CH₃⁸⁺ as a rectangle: a lower bound from the local energy, built term by term

An electron moves around these fixed nuclei, with positions (x, y, z) in bohr:
  1: charge 6 at (0.004, 0.003, 0)
  2: charge 1 at (0.004, −0.277, 0)
  3: charge 1 at (−0.388, 0.003, 0)
  4: charge 1 at (−0.388, −0.277, 0)
E is the ground-state energy. In atomic units, without the constant repulsion between the nuclei, H = −∇²/2 + V, where V is the sum over the nuclei of −(charge)/(distance from the nucleus). Write Δ for ∇².
A variational calculation with many Gaussians gives E ≈ −26.044 (computed). The task is to prove a lower bound without a basis set.

Terms that are alike share a coefficient, and are written as sums:
  Σ is over all the nuclei
  Σ_A is over nucleus 1
  Σ_B is over nucleus 2
  Σ_C is over nucleus 3
  Σ_D is over nucleus 4
  Σ_K is over the pair (1, 2), 0.28 apart
  Σ_M is over the pair (1, 3), 0.39 apart
  Σ_N is over the pair (2, 4), 0.39 apart
  Σ_O is over the pair (1, 4), 0.48 apart
Inside a sum, a is the electron's distance from the first nucleus and b from the second. So |∇a| = 1 and Δa = 2/a, and c = ∇a·∇b is the cosine of the angle between the directions to the two nuclei. Also r² = x² + y² + z².

The local energy of φ = exp(−S) is
  W = Hφ/φ = V + ΔS/2 − |∇S|²/2.
For any state ψ, integration by parts gives ⟨ψ|H − W|ψ⟩ = ∫|∇ψ − ψ∇φ/φ|²/2 ≥ 0, so E ≥ inf W (Barta's inequality). Here S must be finite inside the region. It may have cusps, but no kink across a surface, which would add a delta function to W. W is concave in the coefficients of S, so optimizing them is a convex problem with one constraint for each configuration, and only a few constraints are active. Adding a multiple of f to S changes W at the rate Δf/2 − ∇S·∇f. It can raise the best bound by at most its coefficient times the sum of these rates, weighted by the active constraints' Lagrange multipliers. Limits are for ε → 0⁺. Where W diverges, the constraint is that its leading coefficient is not negative, and the rates are those of that coefficient. The rates use the printed coefficients. Multipliers and optimized values are only computed. The multipliers add up to 1, apart from those where W diverges, and negligible ones are left out. “Proved” means that W ≥ the bound was verified for all configurations by interval arithmetic on boxes, with 1/r as a coordinate far away, and with each pole bounded through its coefficient. Proved bounds are rounded down, and the gaps and their percentages come from the bounds and E as printed.

Start with S = α Σ_A(a) + β Σ_B(a) + γ Σ_C(a) + δ Σ_D(a), a product of orbitals on all the nuclei. W's poles at the nuclei must not be negative, so α ≥ 6, β ≥ 1, γ ≥ 1 and δ ≥ 1. But far away all the ∇a are parallel, so |∇S|² tends to at least 81, and the best bound is only −81/2. S needs each cusp only near its own nucleus.

Each new term comes from a scan of simple ones, with additive constants sized from the variational calculation. Every candidate in turn is added, with all the coefficients roughly optimized, and one is picked by how close its bound comes to the computed E, with a penalty for a long formula. The other candidates shown are sampled afterwards, favouring those that gain, but leaving out any that beat it or nearly tie. Pairs of the candidates shown are tried too, though some may be skipped. A pair is kept only if it looks clearly better than those tried that include the term picked and have no tiny coefficient. The search also tries dropping a term that it added earlier, or changing any additive constant in it. These tries are reported only when they are adopted.

Round 1. About 450 candidates are tried for a term ηf, including these:
  f = x²/(0.01 + r²)², Δf = 2/(0.01 + r²)² − 28x²/(0.01 + r²)³ + 24r²x²/(0.01 + r²)⁴.
  f = ln(Σ(a)), for which, with m for the sum, ∇m = Σ((1)∇a), Δm = Σ(2/a) and Δf = Δm/m − |∇m|²/m².
  f = ln(Σ_A(exp(−8a)) + Σ_B(exp(−8a)) + 0.7 Σ_C(exp(−8a)) + Σ_D(exp(−8a))).
  f = ln(5 Σ_A(exp(−5a)) + Σ_B(exp(−5a)) + Σ_C(exp(−5a)) + Σ_D(exp(−5a))).
  f = ln(Σ_A(exp(−3a)) + 1.5 Σ_B(exp(−3a)) + Σ_C(exp(−3a)) + Σ_D(exp(−3a))).
  f = ln(Σ_A(exp(−6a)) + Σ_B(exp(−6a)) + Σ_C(exp(−6a)) + 0.5 Σ_D(exp(−6a))).
  f = ln(5 Σ_A(exp(−8a)) + Σ_B(exp(−8a)) + Σ_C(exp(−8a)) + Σ_D(exp(−8a))).
With all the coefficients optimized again:
  f | best η | bound
  x²/(0.01 + r²)² | no gain (meaning under about 1% of what is left to gain)
  ln(Σ(a)) | 0.23 | −37.3
  ln(Σ_A(exp(−8a)) + Σ_B(exp(−8a)) + 0.7 Σ_C(exp(−8a)) + Σ_D(exp(−8a))) | −0.19 | −27.4
  ln(5 Σ_A(exp(−5a)) + Σ_B(exp(−5a)) + Σ_C(exp(−5a)) + Σ_D(exp(−5a))) | −0.45 | −26.6
  ln(Σ_A(exp(−3a)) + 1.5 Σ_B(exp(−3a)) + Σ_C(exp(−3a)) + Σ_D(exp(−3a))) | −0.91 | −27.3
  ln(Σ_A(exp(−6a)) + Σ_B(exp(−6a)) + Σ_C(exp(−6a)) + 0.5 Σ_D(exp(−6a))) | −0.25 | −27.0
  ln(5 Σ_A(exp(−8a)) + Σ_B(exp(−8a)) + Σ_C(exp(−8a)) + Σ_D(exp(−8a))) | −0.21 | −27.0
Keep ln(5 Σ_A(exp(−5a)) + Σ_B(exp(−5a)) + Σ_C(exp(−5a)) + Σ_D(exp(−5a))), so that S = α Σ_A(a) + β Σ_B(a) + γ Σ_C(a) + δ Σ_D(a) + η ln(5 Σ_A(exp(−5a)) + Σ_B(exp(−5a)) + Σ_C(exp(−5a)) + Σ_D(exp(−5a))).
With η = −0.46, δ = 0.2, γ = 0.06, β = 0.15 and α = 4, E ≥ −26.63 is proved, which leaves a gap of 0.59 to the computed E.
At the optimum, the active constraints are:
  (1) (−0.08, −0.18, 0.15), 0.20 from nucleus 2: multiplier 0.39
  (2) (0.08, 0.08, 0), 0.11 from nucleus 1: multiplier 0.37
  (3) (−0.15, 0.13, 0), 0.20 from nucleus 1: multiplier 0.18
  (4) (−0.11, −0.3, 0), 0.12 from nucleus 2: multiplier 0.06

Round 2. About 430 candidates are tried for a term ζf, including these:
  f = Σ_N(1/(a² + b²)), Δf = Σ_N(−12/(a² + b²)² + 8a²/(a² + b²)³ + 8b²/(a² + b²)³ + 16abc/(a² + b²)³).
  f = Σ_O(a/(a + b)), Δf = Σ_O(2/(a(a + b)) − 2(2 + c)/(a + b)² − 2a/(b(a + b)²) + 4a(1 + c)/(a + b)³).
  f = Σ_N(ln(0.05 + ab)), Δf = Σ_N(2a/(b(0.05 + ab)) + 2b/(a(0.05 + ab)) + 2c/(0.05 + ab) − a²/(0.05 + ab)² − b²/(0.05 + ab)² − 2abc/(0.05 + ab)²).
  f = Σ_N(ln(0.1 + ab)), Δf = Σ_N(2a/(b(0.1 + ab)) + 2b/(a(0.1 + ab)) + 2c/(0.1 + ab) − a²/(0.1 + ab)² − b²/(0.1 + ab)² − 2abc/(0.1 + ab)²).
  f = Σ_O(a/(0.5 + b)), Δf = Σ_O(2/(a(0.5 + b)) − 2a/(b(0.5 + b)²) − 2c/(0.5 + b)² + 2a/(0.5 + b)³).
  f = Σ_M(ln(0.05 + ab)), Δf = Σ_M(2a/(b(0.05 + ab)) + 2b/(a(0.05 + ab)) + 2c/(0.05 + ab) − a²/(0.05 + ab)² − b²/(0.05 + ab)² − 2abc/(0.05 + ab)²).
With all the coefficients optimized again:
  f | rates at (1), (2), (3), (4) | weighted sum | best ζ | bound
  Σ_N(1/(a² + b²)) | −54, 55, 41, −590 | −29 | no gain
  Σ_O(a/(a + b)) | −4.4, 1.4, −2.3, −6.3 | −2.0 | −0.088 | −26.48
  Σ_N(ln(0.05 + ab)) | 9.9, −16, −7.9, 12 | −2.8 | −0.020 | −26.58
  Σ_N(ln(0.1 + ab)) | 8.3, −13, −5.9, 8.3 | −2.1 | −0.031 | −26.56
  Σ_O(a/(0.5 + b)) | −2.4, 2.1, −1.1, −4.8 | −0.65 | −0.38 | −26.40
  Σ_M(ln(0.05 + ab)) | −7.7, 1.1, 0.71, −9.1 | −3.0 | −0.028 | −26.56
Keep Σ_O(a/(0.5 + b)), so that S = α Σ_A(a) + β Σ_B(a) + γ Σ_C(a) + δ Σ_D(a) + η ln(5 Σ_A(exp(−5a)) + Σ_B(exp(−5a)) + Σ_C(exp(−5a)) + Σ_D(exp(−5a))) + ζ Σ_O(a/(0.5 + b)).
With ζ = −0.38, η = −0.41, δ = 0.12, γ = 0.11, β = 0.204 and α = 4.55, E ≥ −26.43 is proved, which leaves a gap of 0.39.
At the optimum, the active constraints are:
  (1) (−0.064, −0.137, 0.141), 0.21 from nuclei 1 and 2: multiplier 0.44
  (2) (0.04, 0.09, 0), 0.094 from nucleus 1: multiplier 0.3
  (3) (−0.13, 0.13, 0), 0.18 from nucleus 1: multiplier 0.12
  (4) (−0.81, −0.45, 0), 0.46 from nucleus 4: multiplier 0.09
  (5) (−0.02, −0.35, 0), 0.077 from nucleus 2: multiplier 0.05

Round 3. About 420 candidates are tried for a term κf, including these:
  f = Σ_O(a/(0.05 + b)), Δf = Σ_O(2/(a(0.05 + b)) − 2a/(b(0.05 + b)²) − 2c/(0.05 + b)² + 2a/(0.05 + b)³).
  f = Σ_K(ln(0.01 + ab)), Δf = Σ_K(2a/(b(0.01 + ab)) + 2b/(a(0.01 + ab)) + 2c/(0.01 + ab) − a²/(0.01 + ab)² − b²/(0.01 + ab)² − 2abc/(0.01 + ab)²).
  f = Σ_K(ln(0.1 + ab)), Δf = Σ_K(2a/(b(0.1 + ab)) + 2b/(a(0.1 + ab)) + 2c/(0.1 + ab) − a²/(0.1 + ab)² − b²/(0.1 + ab)² − 2abc/(0.1 + ab)²).
  f = Σ_O(a/(0.2 + b)), Δf = Σ_O(2/(a(0.2 + b)) − 2a/(b(0.2 + b)²) − 2c/(0.2 + b)² + 2a/(0.2 + b)³).
With all the coefficients optimized again:
  f | rates at (1), (2), (3), (4), (5) | weighted sum | best κ | bound
  Σ_O(a/(0.05 + b)) | −1.9, 5.6, −0.79, 8.9, −7.1 | 1.2 | 0.0051 | −26.40
  Σ_K(ln(0.01 + ab)) | −4.0, −5.7, −23, −14, 20 | −6.5 | −0.0018 | −26.39
  Σ_K(ln(0.1 + ab)) | 2.4, 9.8, −5.6, −12, 19 | 3.2 | 0.047 | −26.33
  Σ_O(a/(0.2 + b)) | −1.8, 4.6, −0.85, 2.3, −6.1 | 0.39 | 0.12 | −26.38
Keep Σ_K(ln(0.1 + ab)), so that S = α Σ_A(a) + β Σ_B(a) + γ Σ_C(a) + δ Σ_D(a) + η ln(5 Σ_A(exp(−5a)) + Σ_B(exp(−5a)) + Σ_C(exp(−5a)) + Σ_D(exp(−5a))) + ζ Σ_O(a/(0.5 + b)) + κ Σ_K(ln(0.1 + ab)).
With κ = 0.05, ζ = −0.4, η = −0.36, δ = 0.09, γ = 0.15, β = 0.189 and α = 4.66, E ≥ −26.35 is proved, which leaves a gap of 0.31.
At the optimum, the active constraints are:
  (1) (0.1, 0.08, 0), 0.12 from nucleus 1: multiplier 0.38
  (2) (−0.1, −0.11, 0), 0.15 from nucleus 1: multiplier 0.29
  (3) (−0.14, 0.18, 0), 0.23 from nucleus 1: multiplier 0.15
  (4) (0, −0.44, 0), 0.16 from nucleus 2: multiplier 0.14
  (5) (−0.73, −0.4, 0), 0.36 from nucleus 4: multiplier 0.03
  (6) (−0.46, −0.01, 0), 0.073 from nucleus 3: multiplier 0.01

Round 4. About 420 candidates are tried for a term νf, including these:
  f = ln(Σ(1/(0.1 + a)⁴)), for which, with m for the sum, ∇m = Σ((−4/(0.1 + a)⁵)∇a), Δm = Σ(20/(0.1 + a)⁶ − 8/(a(0.1 + a)⁵)) and Δf = Δm/m − |∇m|²/m².
  f = xy/√(0.01 + r²), Δf = 3r²xy/((0.01 + r²)²√(0.01 + r²)) − 7xy/((0.01 + r²)√(0.01 + r²)).
  f = ln(Σ(1/(1 + a)⁴)), for which, with m for the sum, ∇m = Σ((−4/(1 + a)⁵)∇a), Δm = Σ(20/(1 + a)⁶ − 8/(a(1 + a)⁵)) and Δf = Δm/m − |∇m|²/m².
  f = Σ_A(ln(0.2 + a)), Δf = Σ_A(2/(a(0.2 + a)) − 1/(0.2 + a)²).
With all the coefficients optimized again:
  f | rates at (1), (2), (3), (4), (5), (6) | weighted sum | best ν | bound
  ln(Σ(1/(0.1 + a)⁴)) | 20, 54, 49, 40, 43, −89 | 37 | 0.0017 | −26.281
  xy/√(0.01 + r²) | −8.3, −7.5, 6.7, 0.52, −3.9, 0.42 | −4.4 | −0.0054 | −26.322
  ln(Σ(1/(1 + a)⁴)) | 4.1, −8.6, 5.0, 6.6, 13, −9.1 | 1.0 | 0.068 | −26.301
  Σ_A(ln(0.2 + a)) | −0.21, −0.023, −7.0, −7.8, −6.0, −7.3 | −2.5 | −0.021 | −26.304
Keep ln(Σ(1/(0.1 + a)⁴)), so that S = α Σ_A(a) + β Σ_B(a) + γ Σ_C(a) + δ Σ_D(a) + η ln(5 Σ_A(exp(−5a)) + Σ_B(exp(−5a)) + Σ_C(exp(−5a)) + Σ_D(exp(−5a))) + ζ Σ_O(a/(0.5 + b)) + κ Σ_K(ln(0.1 + ab)) + ν ln(Σ(1/(0.1 + a)⁴)).
With ν = 0.0017, κ = 0.046, ζ = −0.38, η = −0.38, δ = 0.09, γ = 0.15, β = 0.18 and α = 4.592, E ≥ −26.29 is proved, which leaves a gap of 0.25.
At the optimum, the active constraints are:
  (1) (−0.14, 0.2, 0), 0.24 from nucleus 1: multiplier 0.376
  (2) (−0.08, −0.14, 0.08), 0.18 from nuclei 1 and 2: multiplier 0.25
  (3) (−0.01, −0.46, 0), 0.18 from nucleus 2: multiplier 0.19
  (4) (0.096, −0.005, 0), 0.092 from nucleus 1: multiplier 0.18
  (5) (−0.75, −0.41, 0), 0.39 from nucleus 4: multiplier 0.004
  (6) (0.004 + ε, 0.003, 0), on nucleus 1: εW → α − 4.56η + 1.02ζ + 2.8κ − 39.7ν − 6 (to three digits), multiplier 0.87

Round 5. About 420 candidates are tried for a term τf, including these:
  f = x/√(0.01 + r²), Δf = 3r²x/((0.01 + r²)²√(0.01 + r²)) − 5x/((0.01 + r²)√(0.01 + r²)).
  f = Σ_O(a/(0.2 + b)).
  f = Σ_D(a²/(0.2 + a)), Δf = Σ_D(6/(0.2 + a) − 6a/(0.2 + a)² + 2a²/(0.2 + a)³).
  f = ln(Σ_A(exp(−12a)) + 0.5 Σ_B(exp(−12a)) + Σ_C(exp(−12a)) + Σ_D(exp(−12a))).
  f = y²/(0.1 + r²)², Δf = 2/(0.1 + r²)² − 28y²/(0.1 + r²)³ + 24r²y²/(0.1 + r²)⁴.
  f = Σ_O((a − b)³), Δf = Σ_O(−6a²/b + 30a + 6b²/a − 30b − 12ac + 12bc).
With all the coefficients optimized again:
  f | rates at (1), (2), (3), (4), (5), (6) | weighted sum | best τ | bound
  x/√(0.01 + r²) | 9.5, 15, −1.0, −88, 1.4, 0 | −8.7 | −0.0021 | −26.274
  Σ_O(a/(0.2 + b)) | −2.5, −0.15, −5.1, 5.2, 2.3, 1.5 | 0.30 | 0.10 | −26.255
  Σ_D(a²/(0.2 + a)) | −1.3, 5.3, −0.55, −3.4, −3.6, 0 | 0.11 | no gain
  ln(Σ_A(exp(−12a)) + 0.5 Σ_B(exp(−12a)) + Σ_C(exp(−12a)) + Σ_D(exp(−12a))) | 40, 22, 23, −45, 54, −12 | 6.6 | 0.0061 | −26.250
  y²/(0.1 + r²)² | −80, −67, −8.7, 83, 3.6, 0 | −34 | −0.00020 | −26.276
  Σ_O((a − b)³) | −1.1, −2.0, 0.13, 4.8, −0.97, 0.70 | 0.58 | 0.029 | −26.274
Keep ln(Σ_A(exp(−12a)) + 0.5 Σ_B(exp(−12a)) + Σ_C(exp(−12a)) + Σ_D(exp(−12a))), so that S = α Σ_A(a) + β Σ_B(a) + γ Σ_C(a) + δ Σ_D(a) + η ln(5 Σ_A(exp(−5a)) + Σ_B(exp(−5a)) + Σ_C(exp(−5a)) + Σ_D(exp(−5a))) + ζ Σ_O(a/(0.5 + b)) + κ Σ_K(ln(0.1 + ab)) + ν ln(Σ(1/(0.1 + a)⁴)) + τ ln(Σ_A(exp(−12a)) + 0.5 Σ_B(exp(−12a)) + Σ_C(exp(−12a)) + Σ_D(exp(−12a))).
With τ = 0.006, ν = 0.0017, κ = 0.043, ζ = −0.39, η = −0.42, δ = 0.08, γ = 0.14, β = 0.18 and α = 4.498, E ≥ −26.26 is proved, which leaves a gap of 0.22.
At the optimum, the active constraints with the largest multipliers, apart from those where W diverges, are:
  (1) (−0.06, −0.07, 0.16), 0.19 from nucleus 1: multiplier 0.38
  (2) (−0.22, 0.19, 0), 0.25 from nucleus 3: multiplier 0.24
  (3) (0.02, −0.45, 0), 0.17 from nucleus 2: multiplier 0.16
  (4) (0.11, 0.01, 0), 0.11 from nucleus 1: multiplier 0.11

Round 6. Try other constants in the term Σ_O(a/(0.5 + b)), written as Σ_O(a/(k + b)):
  k = 0.1: −26.383
  k = 0.2: −26.330
  k = 1: −26.217
Keep k = 1, so that S = α Σ_A(a) + β Σ_B(a) + γ Σ_C(a) + δ Σ_D(a) + η ln(5 Σ_A(exp(−5a)) + Σ_B(exp(−5a)) + Σ_C(exp(−5a)) + Σ_D(exp(−5a))) + ζ Σ_O(a/(1 + b)) + κ Σ_K(ln(0.1 + ab)) + ν ln(Σ(1/(0.1 + a)⁴)) + τ ln(Σ_A(exp(−12a)) + 0.5 Σ_B(exp(−12a)) + Σ_C(exp(−12a)) + Σ_D(exp(−12a))).
With τ = 0.007, ν = 0.0016, κ = 0.044, ζ = −0.9, η = −0.42, δ = 0.07, γ = 0.146, β = 0.184 and α = 4.714, E ≥ −26.223 is proved, which leaves a gap of 0.18.

So far, S = 4.714 Σ_A(a) + 0.184 Σ_B(a) + 0.146 Σ_C(a) + 0.07 Σ_D(a) − 0.42 ln(5 Σ_A(exp(−5a)) + Σ_B(exp(−5a)) + Σ_C(exp(−5a)) + Σ_D(exp(−5a))) − 0.9 Σ_O(a/(1 + b)) + 0.044 Σ_K(ln(0.1 + ab)) + 0.0016 ln(Σ(1/(0.1 + a)⁴)) + 0.007 ln(Σ_A(exp(−12a)) + 0.5 Σ_B(exp(−12a)) + Σ_C(exp(−12a)) + Σ_D(exp(−12a)))
gives E ≥ −26.223. The gap is 0.69% of the binding energy, −E.

The search went further. Those steps are left out, as each gained little or was not proved, but they did lead to a better bound. The best one proved is E ≥ −26.211, which leaves a gap of 0.17, and comes from
  S = 4.747 Σ_A(a) + 0.188 Σ_B(a) + 0.158 Σ_C(a) + 0.052 Σ_D(a) − 0.421 ln(5 Σ_A(exp(−5a)) + Σ_B(exp(−5a)) + Σ_C(exp(−5a)) + Σ_D(exp(−5a))) − 1.05 Σ_O(a/(1 + b)) + 0.05 Σ_K(ln(0.1 + ab)) + 0.0017 ln(Σ(1/(0.1 + a)⁴)) + 0.008 ln(Σ_A(exp(−12a)) + 0.5 Σ_B(exp(−12a)) + Σ_C(exp(−12a)) + Σ_D(exp(−12a))) + 0.045 Σ_O(a/(0.2 + b)).